A Peierls distortion of the Hubbard model on the dimerized chain at n = 1/2

Spin-½ electrons move on an infinite one-dimensional lattice with sites A, B, C and D in each cell. Each cell's bonds, with the far end's cell offset in brackets, are of two types:
  α (strong): A–B, C–D, with t = 1
  β (weak): B–C, D–A(1), with t = 0.5
Each site has two bonds.

  H = −Σ_bonds t T_ij + Σ_sites U d_i,

with T_ij = Σ_σ (c†_iσ c_jσ + h.c.), n_i = n_i↑ + n_i↓ and d_i = n_i↑ n_i↓. Here U = 2. There are n = 1/2 electrons per site, or 2 per cell, and e is the ground-state energy per site. A static distortion multiplies t by 1 + u on A–B, and by 1 − u on C–D, at an elastic cost Ku² per site, with |u| ≤ 1. For which K does the minimum of Φ = e(u) + Ku² provably lie at u ≠ 0, and where?

Bounds on e, Φ and |u| are rounded outwards (lower ones down, upper ones up), and the limits on K down. Gaps come from the printed numbers.

Lower bounds come from Anderson's argument. In a symmetry-averaged state equivalent terms have equal means, so one cell of H − μ Σ n_i has the same mean as any cluster operator h with the same total coefficient for each type of term. That mean is at least the lowest level of h over all particle numbers. All sites are equivalent. At u ≠ 0 only the symmetries that keep the distortion count, so some types split. The coefficients are optimized on the sites A0 B0 C0 D0, and then on A0 B0 C0 D0 A1 B1 C1, there with T_ij and S_i·S_j allowed on further pairs (S_i the spin at i), in 2 s a point. Sites are named by position, so B1 is site B of cell 1. Upper bounds are from matrix-product states of bond dimension up to 56. The gap between the two is given relative to the energy 0.6051 that the undistorted trial state gains over uncorrelated sites, filled at random so as to minimize just the on-site terms. These have energy 0.

At u = 0, with sites numbered from 1 as listed, the coefficients on four sites, at μ = −0.49, round to
  h = −2(T_12 + T_34)/2 − T_23 + 1.58(d_1 + d_4)/2 + 6.42(d_2 + d_3)/2 + 0.42(n_1 + n_4)/2 + 1.54(n_2 + n_3)/2.
With 0, 1, 2, … electrons the lowest levels are about 0.00, −1.03, −1.692, −1.681, −1.42, 0.34, 2.41, 6.70, 11.92. The proved minimum gives e ≥ [−1.6918 − 0.49 × 2]/4 ≥ −0.6680.

At u = 0.5, the coefficients on four sites, at μ = −0.72, round to
  h = −1.5 T_12 − 0.5 T_34 − T_23 + 1.38 d_1 + 2.62 d_2 + 4.01 d_3 − 0.01 d_4 + 0.61 n_1 + 0.83 n_2 + 1.37 n_3 + 0.07 n_4.
The levels are about 0.00, −1.02, −1.436, −1.429, −1.399, 0.28, 3.11, 7.82, 13.76. The proved minimum gives e ≥ [−1.4359 − 0.72 × 2]/4 ≥ −0.7190.

The table's other lower bounds, including all those on 7 sites, come from separate certificates that are not shown. Unless stated otherwise, what follows uses the better lower bound in each row.
u | lower bound, 4 sites | lower bound, 7 sites | upper bound | gap
0 | −0.6680 | −0.6195 | −0.6051 | 2.4%
0.1 | −0.6699 | −0.6218 | – | –
0.2 | −0.6759 | −0.6291 | −0.6163 | 2.1%
0.3 | −0.6859 | −0.6418 | −0.6319 | 1.6%
0.4 | −0.7002 | −0.6605 | −0.6537 | 1.1%
0.5 | −0.7190 | −0.6852 | −0.6811 | 0.68%
0.6 | −0.7422 | −0.7153 | −0.7131 | 0.36%
0.8 | −0.8005 | −0.7880 | −0.7876 | 0.066%
1 | −0.8716 | −0.8714 | – | –

The lattice distorts if some trial state has Φ below the lower bound at u = 0:
  u = 0.2: −0.6163 is too high
  u = 0.3: (−0.6195 + 0.6319)/0.3² proves it for K < 0.137
  u = 0.4: (−0.6195 + 0.6537)/0.4² proves it for K < 0.213
  u = 0.5: (−0.6195 + 0.6811)/0.5² proves it for K < 0.246
  u = 0.6: (−0.6195 + 0.7131)/0.6² proves it for K < 0.260
  u = 0.8: (−0.6195 + 0.7876)/0.8² proves it for K < 0.262
So u ≠ 0 for every K < 0.262. The bound from four sites would reach K < 0.186. If the trial energy at u = 0 were exact, the limit would be 0.304.

A symmetry reverses u, and e is concave in u since H is linear in it. So between grid points e lies above the chords of the lower bounds. At K = 0.21 the best trial state has Φ ≤ −0.7876 + 0.21 × 0.8² ≤ −0.6532.
range of u | slope of the chord | Φ is at least | verdict
0 to 0.1 | −0.023 | −0.6202 | excluded
0.1 to 0.2 | −0.073 | −0.6209 | excluded
0.2 to 0.3 | −0.127 | −0.6229 | excluded
0.3 to 0.4 | −0.187 | −0.6269 | excluded
0.4 to 0.5 | −0.247 | −0.6327 | excluded
0.5 to 0.6 | −0.301 | −0.6397 | excluded
0.6 to 0.8 | −0.3635 | −0.6536 | possible
0.8 to 1 | −0.417 | −0.6615 | possible
Solving for the crossings, and rounding outwards, leaves 0.78 ≤ |u| ≤ 1.

At K = 0.14, u = 0.8 gives Φ ≤ −0.6980, which leaves 0.79 ≤ |u| ≤ 1. At K = 0.4, u = 0 gives Φ ≤ −0.6051, which leaves |u| ≤ 0.32. At K = 1, u = 0 gives Φ ≤ −0.6051, which leaves |u| ≤ 0.15.